Partition function of an Ising ferromagnet on an antiprism over a 5-gon

Spins σ = ±1 on sites a to j have H = −ΣJσσ′ over 20 bonds.
J = 1: ab, ac, ai, aj, bc, bd, bj, cd, ce, de, df, ef, eg, fg, fh, gh, gi, hi, hj, ij
Bound ln Z at kT = 2.

Bounds are rounded outwards (lower ones down, upper ones up), and the gaps between them come from the printed numbers.

As a trial state, keep only the tree ac, bc, cd, de, ef, fg, gh, hi, hj. Correlations multiply along it, with t = tanh(1/2) = 0.4621, so the other bonds' J⟨σσ⟩ are: ab via c, t²; ai via cdefgh, t⁷; aj via cdefgh, t⁷; bd via c, t²; bj via cdefgh, t⁷; ce via d, t²; df via e, t²; eg via f, t²; fh via g, t²; gi via h, t²; ij via h, t². Gibbs–Bogoliubov adds (8t² + 3t⁷)/T to 10 ln 2 + 9 ln cosh(1/2), so ln Z ≥ 8.873. Retuning the tree's correlations gives 10.786, with ef moving most, to 0.99.

If a random tree contains each bond with probability ρ, then H is the mean of tree models with couplings J/ρ, and convexity bounds ln Z from above. With the three trees
ab, ac, aj, ce, df, eg, fh, gh, gi
ac, bd, bj, cd, eg, fg, gi, hi, hj
ab, ai, bc, de, ef, fh, gh, hi, ij
equally likely, ln Z ≤ 10 ln 2 + (14/3) ln cosh(3/4) + (13/3) ln cosh(3/2) ≤ 11.844. Over all 30,250 spanning trees, ρ is the effective resistance: 47/110 on ab, aj, bc, cd, de, ef, fg, gh, hi, ij; 26/55 on ac, ai, bd, bj, ce, df, eg, fh, gi, hj. That gives 11.625.

Any n sites can hold Σρ ≤ n − 1, and within that limit the best ρ evens out |J|/ρ. The densest part is the whole graph, with Σ|J| = 20 for nine tree bonds. So ln Z ≤ 10 ln 2 + 9 ln cosh(10/9) ≤ 11.620, whatever the signs.

Splitting Z by the relative signs of some spins merges them into one, which feels the sum of their fields. Each line bounds one branch's ln Z with its own best ρ, after any constant ΣJσσ′/T among the merged spins.
a = b: field 2c + d + i + 2j; 1/2 + 9 ln 2 + 8 ln cosh(19/16) ≤ 11.405
a = −b: field −d + i; −1/2 + 9 ln 2 + 8 ln cosh(15/16) ≤ 8.835
a = b = e: field 3c + 2d + f + g + i + 2j; 1/2 + 8 ln 2 + 2 ln cosh(3/2) + 5 ln cosh(13/10) ≤ 11.1486
a = b = −e: field c − f − g + i + 2j; 1/2 + 8 ln 2 + 5 ln cosh(6/5) + 2 ln cosh(3/4) ≤ 9.5302
a = −b = e: field c + f + g + i; −1/2 + 8 ln 2 + 5 ln cosh(1) + 2 ln cosh(3/4) ≤ 7.7307
a = −b = −e: field −c − 2d − f − g + i; −1/2 + 8 ln 2 + 5 ln cosh(11/10) + 2 ln cosh(1) ≤ 8.4725
a = b = e = h: field 3c + 2d + 2f + 2g + 2i + 3j; 1/2 + 7 ln 2 + 6 ln cosh(19/12) ≤ 10.941
a = b = e = −h: field 3c + 2d + j; 1/2 + 7 ln 2 + 2 ln cosh(3/2) + 4 ln cosh(5/8) ≤ 7.799
a = b = −e = h: field c + 2i + 3j; 1/2 + 7 ln 2 + 2 ln cosh(3/2) + 4 ln cosh(5/8) ≤ 7.799
a = b = −e = −h: field c − 2f − 2g + j; 1/2 + 7 ln 2 + 2 ln cosh(5/4) + 4 ln cosh(3/4) ≤ 7.657
a = −b = e = h: field c + 2f + 2g + 2i + j; −1/2 + 7 ln 2 + 3 ln cosh(4/3) + ln cosh(1) + 2 ln cosh(3/4) ≤ 7.425
a = −b = e = −h: field c − j; −1/2 + 7 ln 2 + 6 ln cosh(7/12) ≤ 5.320
a = −b = −e = h: field −c − 2d + 2i + j; −1/2 + 7 ln 2 + 4 ln cosh(1) + 2 ln cosh(3/4) ≤ 6.604
a = −b = −e = −h: field −c − 2d − 2f − 2g − j; −1/2 + 7 ln 2 + 3 ln cosh(4/3) + ln cosh(1) + 2 ln cosh(3/4) ≤ 7.425
The table sums Z over these branches and those of further splits, giving each its own retuned tree for the lower bound. The spins are picked greedily for the upper bound, in an untimed search. Gaps are relative to ln Z − 10 ln 2, which by enumeration is 4.049.
spins merged | ln Z ≥ | ln Z ≤ | gap | time
ab | 10.902 | 11.479 | 14% | 0.09 s
abe | 10.933 | 11.411 | 12% | 0.2 s
abeh | 10.956 | 11.124 | 4.1% | 0.2 s
abehd | 10.964 | 11.066 | 2.5% | 0.4 s
abehdg | 10.972 | 11.013 | 1.0% | 0.6 s
abehdgi | 10.980 | 10.981 | 0.025% | 0.08 s

Of ten rings of 3 bonds, none is frustrated; of ten rings of 4 bonds, none is frustrated. Enumeration gives the levels −20 (×2), −12 (×20), −8 (×90), −4 (×170), … and ln Z = 10.980. Bethe's choice ρ = 1 gives 9.334, which the bounds already show to be too low. At other temperatures, without branching, ln Z is bounded as follows.
T | tree ≥ | exact | reweighted ≤
8 | 7.02 | 7.11 | 7.28
4 | 7.41 | 7.75 | 8.26
1 | 20.69 | 20.70 | 20.80
1/2 | 40.69 | 40.69 | 40.70